Closing an energy window from both sides: 9 electrons in 8 orbitals of Co(CN)₃⁻ with its Co–C2, Co–C4 and Co–C6 bonds stretched to 2.55 Å

Co(CN)₃⁻, trigonal planar at the metal, with its Co–C2, Co–C4 and Co–C6 bonds stretched from 1.87 to 2.55 Å. It lies in the xz plane. Bond lengths in Å: C4–N5 1.17. We keep 9 electrons in 8 localized ROHF/6-31G orbitals of the quartet, and freeze the other 58. Filled in the mean field: 1 = sp(N5), 2 = πy(C4–N5), 3 = π(C4–N5). Half filled: 4 = dyz(Co), 5 = dxy(Co), 6 = d(Co). Empty: 7 = πy*(C4–N5), 8 = π*(C4–N5).

H = Σ h_pq E_pq + ½ Σ (pq|rs)(E_pq E_rs − δ_qr E_ps), where E_pq = a_p†a_q + b_p†b_q, and a and b annihilate up and down electrons. Our bounds are for this finite model, defined by these rounded integrals, with h_pq = h_qp, (pq|rs) = (qp|rs) = (rs|pq) and all others zero. Repulsion integrals under 2 were replaced by their mean field. All energies are in millihartree.
h11 = −3452, h22 = −3151, h33 = −3153, h44 = −3369, h55 = −3375, h66 = −3357, h77 = −2830, h88 = −2826, h16 = 8, h24 = −1, h25 = 1, h27 = 333, h36 = −4, h38 = 332, h47 = 1, h57 = −1, h68 = 2
(11|11) = 758, (11|22) = 481, (11|33) = 483, (11|44) = 130, (11|55) = 130, (11|66) = 131, (11|77) = 486, (11|88) = 485, (22|22) = 507, (22|33) = 467, (22|44) = 165, (22|55) = 166, (22|66) = 167, (22|77) = 514, (22|88) = 477, (33|33) = 509, (33|44) = 164, (33|55) = 166, (33|66) = 167, (33|77) = 477, (33|88) = 514, (44|44) = 997, (44|55) = 919, (44|66) = 914, (44|77) = 178, (44|88) = 178, (55|55) = 997, (55|66) = 914, (55|77) = 179, (55|88) = 179, (66|66) = 985, (66|77) = 180, (66|88) = 181, (77|77) = 551, (77|88) = 507, (88|88) = 550
(12|12) = 45, (13|13) = 45, (17|17) = 53, (18|18) = 53, (23|23) = 20, (27|27) = 156, (28|28) = 15, (37|37) = 15, (38|38) = 156, (45|45) = 39, (46|46) = 39, (56|56) = 39, (78|78) = 22
(11|16) = 2, (11|24) = 4, (11|25) = −7, (11|27) = −174, (11|36) = 9, (11|38) = −174, (11|47) = −3, (11|57) = 6, (11|68) = −7, (22|24) = 4, (22|25) = −6, (22|27) = −46, (22|36) = 7, (22|38) = −40, (22|47) = −2, (22|57) = 4, (22|68) = −4, (33|24) = 3, (33|25) = −5, (33|27) = −41, (33|36) = 8, (33|38) = −47, (33|47) = −2, (33|57) = 3, (33|68) = −4, (44|16) = −3, (44|24) = −6, (44|25) = 10, (44|27) = 31, (44|36) = −11, (44|38) = 31, (44|47) = 7, (44|57) = −11, (44|68) = 13, (55|16) = −3, (55|24) = −6, (55|25) = 11, (55|27) = 31, (55|36) = −11, (55|38) = 31, (55|47) = 6, (55|57) = −12, (55|68) = 13, (66|16) = −3, (66|24) = −6, (66|25) = 10, (66|27) = 32, (66|36) = −12, (66|38) = 32, (66|47) = 6, (66|57) = −11, (66|68) = 14, (77|24) = 3, (77|25) = −6, (77|27) = −19, (77|36) = 6, (77|38) = −18, (77|47) = −2, (77|57) = 3, (77|68) = −3, (88|24) = 3, (88|25) = −5, (88|27) = −17, (88|36) = 7, (88|38) = −17, (88|47) = −2, (88|57) = 3, (88|68) = −4
(12|17) = −46, (13|18) = −46, (23|28) = −3, (23|37) = −3, (23|78) = 19, (24|27) = −2, (25|27) = 3, (25|38) = 2, (27|36) = −3, (27|38) = 125, (27|47) = 2, (27|57) = −3, (27|68) = 3, (28|37) = 15, (36|38) = −3, (38|57) = −3, (38|68) = 4

We want a narrow window on the energy E of the lowest quartet. Is the lower bound or the trial state more at fault? The variational 2-RDM (two-electron reduced density matrix) lower bound, or bootstrap, is a semidefinite program. Its unknowns are the one- and two-body moments (expectation values), and it minimizes ⟨H⟩ under conditions that the true state meets. The moments that it finds, the minimizer, need not be those of any state. They can be taken real, and averaged over spin rotations and the changes of orbitals' signs that leave H unchanged. For an open shell, averaging over rotations makes the program smaller but the bound weaker. We start with the sum rules ⟨N⟩ = 9, ⟨E_pq N⟩ = 9⟨E_pq⟩ and ⟨S²⟩ = 15/4, and with ⟨O†O⟩ ≥ 0 for every O that removes two electrons (the P condition), adds two (Q) or moves one (G). At each step we try further conditions, going on to larger ones, up to a limit, if none gains much. We shortlist them by their results, and from that list keep the cheapest that gains at least half as much as the best. We then try some larger trial states, and take the smallest that would gain more than that condition did. As if full CI were out of reach, we allow at most 1142 coefficients.

For orbital 1, say, α1 = a1†a1, β1 = b1†b1, α1′ = 1 − α1, n1 = E11, m1 = 2 − n1, q1 = n1 − 1, S1 is its spin, and z1, s1 and d1 project on zero, single and double occupation. A configuration lists the number of electrons in each orbital. The upper bound comes from a cheap configuration-interaction (CI) trial state, here CI in the configurations 22211100, 21111111, 20211120, 22011102, 02211120, 02211102, 22011120 and 20211102, at −17014.712. Its main configurations, with their weights rounded down, are 22211100 94.0%, 21111111 2.2%, 20211120 1.7%, 22011102 1.7%, 02211120 0.10%, 02211102 0.10%. We start from the minimizer's likeliest configuration, and add others, now and later, in order of their gains in perturbation theory. Numbers are computed in floating point unless they are called proved. Proved bounds are rounded outwards. Unproved energies and gains can be off by 1 in their last digit, as we round them so that they add up. Working uses the printed numbers, an expectation value given without working uses the unrounded moments, and a 0 may be a small number rounded.

Step 1. P, Q and G give −17024.568, which leaves a gap of 9.856. We show a few of the moments, rounded, in units of 10⁻⁴. We mostly pick ones that differ a lot from the trial state's, or that a test below depends on.
moment | meaning | trial state | minimizer
q5 | excess electrons in dxy(Co) | 0 | 151
m1n7 | holes in sp(N5) times electrons in πy*(C4–N5) | 42 | 127
m2n7 | holes in πy(C4–N5) times electrons in πy*(C4–N5) | 915 | 1241
q4q5 | excess electrons in dyz(Co) times excess electrons in dxy(Co) | 0 | −135
S3·S6 | spin correlation of π(C4–N5) and d(Co) | 0 | −203
S5·S7 | spin correlation of dxy(Co) and πy*(C4–N5) | 0 | −197
E72E83 | electrons from πy(C4–N5) to πy*(C4–N5) and from π(C4–N5) to π*(C4–N5) | −2721 | −3239
Against the trial state, the minimizer changes the terms of H that move no electrons by +17.84. Among the others, it saves most on moving two electrons from πy(C4–N5) and π(C4–N5) to πy*(C4–N5) and π*(C4–N5) (−13.07), then a pair from π(C4–N5) to π*(C4–N5) (−5.76), then a pair from πy(C4–N5) to πy*(C4–N5) (−5.65).

Erdahl's T1 condition is ⟨O†O + OO†⟩ ≥ 0 for any sum O of products of three annihilators. The three-body terms cancel. T2 is like T1, but for products of a creator followed by two annihilators. The negative eigenvalues of the whole T1 matrix, over spin orbitals, add up to −4921 in those units, with most weight on products of the orbitals 358 (7%), 267 (6%), 348 (6%) and 448 (5%). Those of T2 add up to −17253, led by 6†38 (2%), 5†27 (2%), 8†38 (2%) and 7†57 (2%).

To find the numbered tests, we scan thousands of simple inequalities at the minimizer, and pick a few that it breaks, favouring short ones with a large estimated gain.

(1) X = q4 + q5 + q6, the electrons in dyz(Co), dxy(Co) and d(Co) less 3, takes integer values, so X² ≥ X.
⟨X⟩ = ⟨q4 + q5 + q6⟩ = 134 + 151 + 5 = 290
⟨X²⟩ = ⟨3 − s4 − s5 − s6 + 2 q4q5 + 2 q4q6 + 2 q5q6⟩ = 30000 − 9866 − 9848 − 9995 + 2(−135) + 2(−1) + 2(−1) = 17
⟨½X(X − 1)⟩ = ½(17) − ½(290) = −136.5, which is impossible. The trial state gives 0.

(2) An odd number of electrons in sp(N5), πy(C4–N5) and πy*(C4–N5) leaves a net spin. With Y = m1 + m2 − n7 − 1 and T = S1 − S2 − S7, Y + 2Tz is odd, so its square is at least 1, and averaging over rotations gives 3Y² + 4T² ≥ 3.
⟨Y²⟩ = ⟨1 − m1 − m2 + 3 n7 + 2 z1 + 2 z2 + 2 d7 + 2 m1m2 − 2 m1n7 − 2 m2n7⟩ = 10000 − 116 − 820 + 3(736) + 2(58) + 2(237) + 2(253) + 2(26) − 2(127) − 2(1241) = 9684
⟨T²⟩ = ⟨¾ s1 + ¾ s2 + ¾ s7 − 2 S1·S2 − 2 S1·S7 + 2 S2·S7⟩ = ¾(0) + ¾(347) + ¾(230) − 2(1) − 2(−1) + 2(−166) ≈ 101
⟨3Y² + 4T² − 3⟩ = 3(9684) + 4(101) − 30000 = −544, which is impossible. The trial state gives 272. Mixing in 544/816 ≈ 67% of the trial state would repair it, so alone it can close at most that much of the gap.

Braces limit O to some orbitals. Three sets in braces give the orbitals for each of O's three factors. Doublet or quartet limits O to that spin. We can ask that a few orbitals have a positive reduced density matrix, with only the electron numbers and spins that the other orbitals can complete. Its higher moments are new unknowns, shared with any other condition on those orbitals.
A condition's cost is its number of Lagrange multipliers: one for an equation or inequality, and r(r + 1)/2 for each spin block with r rows, which makes 6304 for P, Q and G. Its least eigenvalue is that of its matrix at the current minimizer, in the moments' units, with a row for each distinct product of operators. Its gain is the rise in the bound when we add it and solve again. A density matrix has a row for each allowed state. Higher moments are chosen to make the least eigenvalue as large as possible, even where kept conditions share them.
To search for good orbitals for a type of condition, we estimate the gains of many choices, solve with up to three of the most promising, and list the best. Other candidates may just take the orbitals of a numbered test. In all we solve with 11 conditions, and list 7.
condition | cost | least eigenvalue | gain
(1) alone | 1 | – | 1.657
(2) alone | 1 | – | 0.197
density matrix of {1,2,7} | 104 | −3.1 | 0.530
density matrix of {3,7,8} | 104 | −3.0 | 0.591
doublet T2 on {7,8}†{2,3}{7,8} | 136 | −59 | 1.101
T1 on {1,3}{7,8}{1,2,3} | 157 | −44 | 1.510
T2 on {3,7,8} | 423 | −43 | 0.483
We keep (1) alone, and the gap falls to 8.199.

We can also lower the upper bound. The trial state has 21 coefficients, one for each spin-adapted configuration, and we try some with more.
trial state | coefficients | fall in energy
the same CI with 20011122, 22111101, 21011112 and 01211112 added | 34 | 3.917
CI with a fixed number of electrons in each group of orbitals (2 in {1}, 2 in {2,7}, 2 in {3,8}, 2 in {4,5}, 1 in {6}) | 50 | 0.347
CISD (up to two electrons moved from 22211100) | 316 | 0.482
multireference CISD (up to two electrons moved from 22211100, 21111111 or 20211120) | 1060 | 4.417
We move to the same CI with 20011122, 22111101, 21011112 and 01211112 added, at −17018.629, and the gap falls to 4.282.

Step 2.
moment | meaning | trial state | minimizer
m2n7 | holes in πy(C4–N5) times electrons in πy*(C4–N5) | 1066 | 1222
S4·S8 | spin correlation of dyz(Co) and π*(C4–N5) | 0 | 121
S5·S7 | spin correlation of dxy(Co) and πy*(C4–N5) | 0 | −129
E63E25 | electrons from π(C4–N5) to d(Co) and from dxy(Co) to πy(C4–N5) | 0 | −248
E72E83 | electrons from πy(C4–N5) to πy*(C4–N5) and from π(C4–N5) to π*(C4–N5) | −2970 | −3219

The negative eigenvalues of T1 add up to −3334, led by 358 (9%), 267 (8%), 348 (8%) and 368 (6%). Those of T2 add up to −13241, led by 6†38 (3%), 5†27 (3%), 4†38 (2%) and 5†38 (2%).

(3) An odd number of electrons in πy(C4–N5), π(C4–N5) and πy*(C4–N5) leaves a net spin. With Y = m2 − m3 − n7 + 1 and T = S2 + S3 + S7, Y + 2Tz is odd, so 3Y² + 4T² ≥ 3.
⟨Y²⟩ = ⟨1 + 3 m2 − m3 − n7 + 2 z2 + 2 z3 + 2 d7 − 2 m2m3 − 2 m2n7 + 2 m3n7⟩ = 10000 + 3(739) − 740 − 767 + 2(238) + 2(237) + 2(246) − 2(384) − 2(1222) + 2(359) = 9658
⟨T²⟩ = ⟨¾ s2 + ¾ s3 + ¾ s7 + 2 S2·S3 + 2 S2·S7 + 2 S3·S7⟩ = ¾(263) + ¾(267) + ¾(276) + 2(−104) + 2(−168) + 2(71) = 202.5
⟨3Y² + 4T² − 3⟩ = 3(9658) + 4(202.5) − 30000 = −216, which is impossible. The trial state gives 135.

(4) This tests the amplitude for moving two electrons from π(C4–N5) and πy*(C4–N5) to πy(C4–N5) and π*(C4–N5) with the T2 operators u = b6†a3a8, v = b5†a2a8 and w = b5†a3a7, writing (u,v) for ⟨u†v + vu†⟩.
(u,u) = ⟨α3β6′α8 + α3′β6α8′⟩ = ⟨¼ m3 + ¼ n8 + ¼ m3q6 − ¼ m3n8 − ¼ q6n8 + ⅓ S3·S6 + ⅓ S3·S8 + ⅓ S6·S8⟩ = ¼(740) + ¼(768) + ¼(−2) − ¼(1220) − ¼(−3) + ⅓(−119) + ⅓(−170) + ⅓(−55) ≈ −42, which is already impossible
(v,v) = ⟨α2β5′α8 + α2′β5α8′⟩ = ⟨¼ m2 + ¼ n8 + ¼ m2q5 − ¼ m2n8 − ¼ q5n8 + ⅓ S2·S5 + ⅓ S2·S8 + ⅓ S5·S8⟩ = ¼(739) + ¼(768) + ¼(27) − ¼(361) − ¼(65) + ⅓(−2) + ⅓(72) + ⅓(99) ≈ 333
(w,w) = ⟨α3β5′α7 + α3′β5α7′⟩ = ⟨¼ m3 + ¼ n7 + ¼ m3q5 − ¼ m3n7 − ¼ q5n7 + ⅓ S3·S5 + ⅓ S3·S7 + ⅓ S5·S7⟩ = ¼(740) + ¼(767) + ¼(64) − ¼(359) − ¼(25) + ⅓(27) + ⅓(71) + ⅓(−129) ≈ 286
(u,v) = ⟨−a2†b6†b5a3⟩ = ⟨−⅓ E23E65 − ⅙ E63E25⟩ = −⅓(2) − ⅙(−248) ≈ 41
(u,w) = ⟨−a8†b5†b6a7⟩ = ⟨−⅓ E56E87 − ⅙ E86E57⟩ = −⅓(−2) − ⅙(−222) ≈ 38
(v,w) = ⟨a2†a8†a7a3⟩ = ⟨⅙ E23E87 − ⅙ E83E27⟩ = ⅙(−768) − ⅙(941) ≈ −285
For O = 2u − v − w, (O,O) = 4(−42) + 333 + 286 − 4(41) − 4(38) + 2(−285) = −435, which is impossible. The trial state gives 136. So alone it can close at most 435/571 ≈ 76% of the gap.

We solve with 16 conditions, and list 9. From a long list like this one we also drop some at random, but never the best of all.
condition | cost | least eigenvalue | gain
(4) alone | 1 | – | 0.032
density matrix of {2,3,7} | 104 | −1.4 | 0.133
T1 on {1,3}{7,8}{1,2,3} | 157 | −8.5 | 0.036
T2 on {5,6}†{2,3}{7,8} | 172 | −79 | 0.041
T2 on {2,3,7} | 423 | −20 | 0.121
quartet T2 on {2,3,4,5,6}†{2,7,8}{3,7,8} | 465 | −87 | 0.289
T1 on {1,2,3,7,8} | 875 | −35 | 0.813
T2 on {2,3,4,5,6}†{2,3}{7,8} | 1030 | −148 | 0.658
density matrices of {1,2,7,8} and {2,3,7,8} | 1756 | −1.0 | 2.271
The last addition has cut the gain of T1 on {1,3}{7,8}{1,2,3} from 1.510 to 0.036. We keep the density matrices of {1,2,7,8} and {2,3,7,8}, and the gap falls to 2.011.

trial state | coefficients | fall in energy
the same CI with 02111121, 21211110, 20111121 and 02011122 added | 47 | 0.333
CI with at most three singly occupied orbitals | 560 | −25.058
CISDT (up to three electrons moved from 22211100) | 888 | −2.826
multireference CISD (up to two electrons moved from 22211100 or 21111111) | 1029 | 0.475
The condition gained more, so the trial state stays.

Step 3.
moment | meaning | trial state | minimizer
S3·S4 | spin correlation of π(C4–N5) and dyz(Co) | 0 | 122
S4·S7 | spin correlation of dyz(Co) and πy*(C4–N5) | 0 | −212
S4·S8 | spin correlation of dyz(Co) and π*(C4–N5) | 0 | 155
E83 | an electron from π(C4–N5) to π*(C4–N5) | 199 | 115
E72E83 | electrons from πy(C4–N5) to πy*(C4–N5) and from π(C4–N5) to π*(C4–N5) | −2970 | −3066
Against the trial state, the minimizer changes the terms of H that move no electrons by +3.70. Among the others, it saves most on moving two electrons from πy(C4–N5) and π(C4–N5) to πy*(C4–N5) and π*(C4–N5) (−2.30), then an electron from π(C4–N5) to π*(C4–N5) (−0.71).

The negative eigenvalues of T1 add up to −3638, led by 348 (10%), 247 (9%), 358 (8%) and 257 (7%). Those of T2 add up to −14506, led by 7†47 (3%), 4†27 (3%), 5†27 (3%) and 4†38 (3%).

(5) This tests a diagonal element of T1 on π(C4–N5), dyz(Co) and π*(C4–N5), with u = a3b4a8.
(u,u) = ⟨α3β4α8 + α3′β4′α8′⟩ = ⟨¼ m3 + ¼ n8 − ¼ m3q4 − ¼ m3n8 + ¼ q4n8 − ⅓ S3·S4 + ⅓ S3·S8 − ⅓ S4·S8⟩ = ¼(692) + ¼(712) − ¼(−11) − ¼(1109) + ¼(−7) − ⅓(122) + ⅓(−168) − ⅓(155) ≈ −74, which is impossible. The trial state gives 19.

We solve with 18 conditions, and list 9.
condition | cost | least eigenvalue | gain
density matrix of {3,4,8} | 104 | −17 | 0.013
doublet T2 on {2,4,5,7}†{3,6}{6,8} | 406 | −204 | 0.191
T1 on {1,2,3,7,8} | 875 | −5.7 | 0.108
density matrix of {1,3,7,8} | 878 | −0.14 | 0.255
T1 on {3,6}{4,5,6,7,8}{2,4,5,6,7,8} | 2405 | −196 | 0.288
T1 on {2,3,5,6,7,8} | 2695 | −185 | 0.255
T2 on {2,3,4,5,7}†{6,8}{2,3,5,6} | 3480 | −204 | 0.306
quartet T2 on {2,3,4,5,6,7,8} | 10878 | −148 | 0.599
all of T1 | 15792 | −198 | 0.802
We keep quartet T2 on {2,3,4,5,6,7,8}, and the gap falls to 1.412.

trial state | coefficients | fall in energy
the same CI with 02111121, 21211110, 20111121 and 02011122 added | 47 | 0.333
the same CI with 02111121, 21211110, 20111121, 02011122, 00211122, 22111002, 21111210 and 22011201 added | 54 | 0.416
multireference CISD (up to two electrons moved from 22211100 or 21111111) | 1029 | 0.475
multireference CISD (up to two electrons moved from 22211100, 21111111 or 22011102) | 1060 | 0.500
The condition gained more, so the trial state stays.

Step 4.
moment | meaning | trial state | minimizer
z1 | sp(N5) empty | 24 | 31
S1·S6 | spin correlation of sp(N5) and d(Co) | 0 | −30
S6·S7 | spin correlation of d(Co) and πy*(C4–N5) | 0 | 27
E83 | an electron from π(C4–N5) to π*(C4–N5) | 199 | 112
E72E83 | electrons from πy(C4–N5) to πy*(C4–N5) and from π(C4–N5) to π*(C4–N5) | −2970 | −3019

The negative eigenvalues of T1 add up to −763, led by 267 (7%), 456 (6%), 566 (6%) and 556 (5%). Those of T2 add up to −3462, led by 1†16 (3%), 6†27 (3%), 1†15 (3%) and 1†14 (3%).

(6) The spin of d(Co) can couple to sp(N5) only while that holds one electron, and S1·S6 is −¾ in a singlet and ¼ in a triplet. So S1·S6 ≥ −¾ s1.
⟨¾ s1 + S1·S6⟩ = ¾(1) + (−30) = −29.25, which is impossible. The trial state gives 0.

T2′ extends T2 by letting each of its two squares add its own single annihilators, on any of the same orbitals, to O.
We solve with 9 conditions, and list 8.
condition | cost | least eigenvalue | gain
(6) alone | 1 | – | 0.005
(6) for every choice of orbitals | 56 | – | 0.011
density matrix of {1,3,6,8} | 878 | −0.43 | 0.165
quartet T1 | 1596 | −1.8 | 0.005
quartet T2 on {1,3,6,7,8}†{1,3,4,5,6,7,8}{2,3,4,5,6,7,8} | 9870 | −23 | 0.044
all of T1 | 15792 | −39 | 0.289
doublet T2 on {2,3,4,5,6,7,8}†{3,5,6}{2,5,6,7,8} | 16653 | −54 | 0.122
T2′ on {1,2,4,5,6,7}†{5,6,7,8}{1,2,3,4,5,6} | 47341 | −83 | 0.168
We keep the density matrix of {1,3,6,8}, and the gap falls to 1.247.

trial state | coefficients | fall in energy
the same CI with 02111121, 21211110, 20111121 and 02011122 added | 47 | 0.333
the same CI with 02111121, 21211110, 20111121, 02011122, 00211122, 22111002, 21111210 and 22011201 added | 54 | 0.416
multireference CISD (up to two electrons moved from 22211100 or 21111111) | 1029 | 0.475
multireference CISD (up to two electrons moved from 22211100, 21111111 or 22011102) | 1060 | 0.500
We move to the same CI with 02111121, 21211110, 20111121 and 02011122 added, at −17018.962, and the gap falls to 0.914.

Step 5.
moment | meaning | trial state | minimizer
S1·S4 | spin correlation of sp(N5) and dyz(Co) | 0 | −23
S2·S6 | spin correlation of πy(C4–N5) and d(Co) | 0 | 15
S6·S7 | spin correlation of d(Co) and πy*(C4–N5) | 0 | 28
E83 | an electron from π(C4–N5) to π*(C4–N5) | 106 | 105
E72E83 | electrons from πy(C4–N5) to πy*(C4–N5) and from π(C4–N5) to π*(C4–N5) | −2983 | −3013
Against the trial state, the minimizer changes the terms of H that move no electrons by +1.44. Among the others, it saves most on moving two electrons from πy(C4–N5) and π(C4–N5) to πy*(C4–N5) and π*(C4–N5) (−0.73).

The negative eigenvalues of T1 add up to −582, led by 556 (8%), 566 (8%), 456 (7%) and 267 (6%). Those of T2 add up to −2621, led by 1†14 (3%), 6†27 (3%), 1†15 (3%) and 5†38 (2%).

(7) While d(Co) holds one electron, the other orbitals have spin 1 or 2, to make 3/2 in all. Then S6·S = ½(S² + S6² − (S − S6)²) is 5/4 or −¾. So S6·S ≤ (5/4) s6.
⟨S6·S⟩ = ⟨¾ s6 + S1·S6 + S2·S6 + S3·S6 + S4·S6 + S5·S6 + S6·S7 + S6·S8⟩ = ¾(9996) + 0 + 15 + 1 + 2499 + 2499 + 28 + (−13) = 12526
⟨(5/4) s6 − S6·S⟩ = (5/4)(9996) − 12526 = −31, which is impossible. The trial state gives 0.

We solve with 6 conditions, and list 5.
condition | cost | least eigenvalue | gain
(7) for every choice of orbitals | 8 | – | 0.011
density matrix of {3,5,6,7} | 878 | −1.1 | 0.040
quartet T1 | 1596 | −3.3 | 0.003
quartet T2 on {1,2,4,7,8}†{1,3,4,5,6,7,8}{2,3,4,5,6,7,8} | 9870 | −18 | 0.011
all of T1 | 15792 | −34 | 0.216
We keep all of T1, and the gap falls to 0.698.

trial state | coefficients | fall in energy
the same CI with 00211122 and 22111002 added | 49 | 0.047
the same CI with 00211122, 22111002, 21111210 and 22011201 added | 54 | 0.083
the same CI with 00211122, 22111002, 21111210, 22011201, 20212110, 21211011, 22110111 and 21212100 added | 64 | 0.137
multireference CISD (up to two electrons moved from 22211100, 21111111 or 22011102) | 1060 | 0.167
The condition gained more, so the trial state stays.

We stop here, as the conditions' gains have become small next to their total so far.

These five additions cost 29305. Leaving out each addition in turn would lose 0.330, 1.843, 0.088, 0.092 and 0.216. For comparison, with the last trial state, P, Q and G would leave 3.374 with all of T1 at a cost of 15792, or 1.108 with all of T2′ at a cost of 164856.

For the member of the multiplet with Sz = S, which S₊ annihilates, instead of the average over rotations, P, Q and G alone would cost 18200 and leave an energy gap of 3.700.

For the conditions that we kept, the Lagrange multipliers write H as a constant plus terms with nonnegative expectation values (a sum-of-squares certificate, too long to print). Rounding them and the trial state, checking in exact arithmetic and rounding the result outwards proves −17019.661 ≤ E ≤ −17018.961.
Evaluating the certificate in the trial state shows where the remaining gap is, rounded so as to add up: 0.013 in Q, 0.349 in G, 0.024 in the density matrices of {1,2,7,8} and {2,3,7,8}, 0.102 in quartet T2 on {2,3,4,5,6,7,8}, 0.058 in the density matrix of {1,3,6,8} and 0.152 in all of T1. The other conditions have under 0.001 each. Full CI, which is affordable here, gives −17019.154, so 0.192 of the gap is the trial state's own error.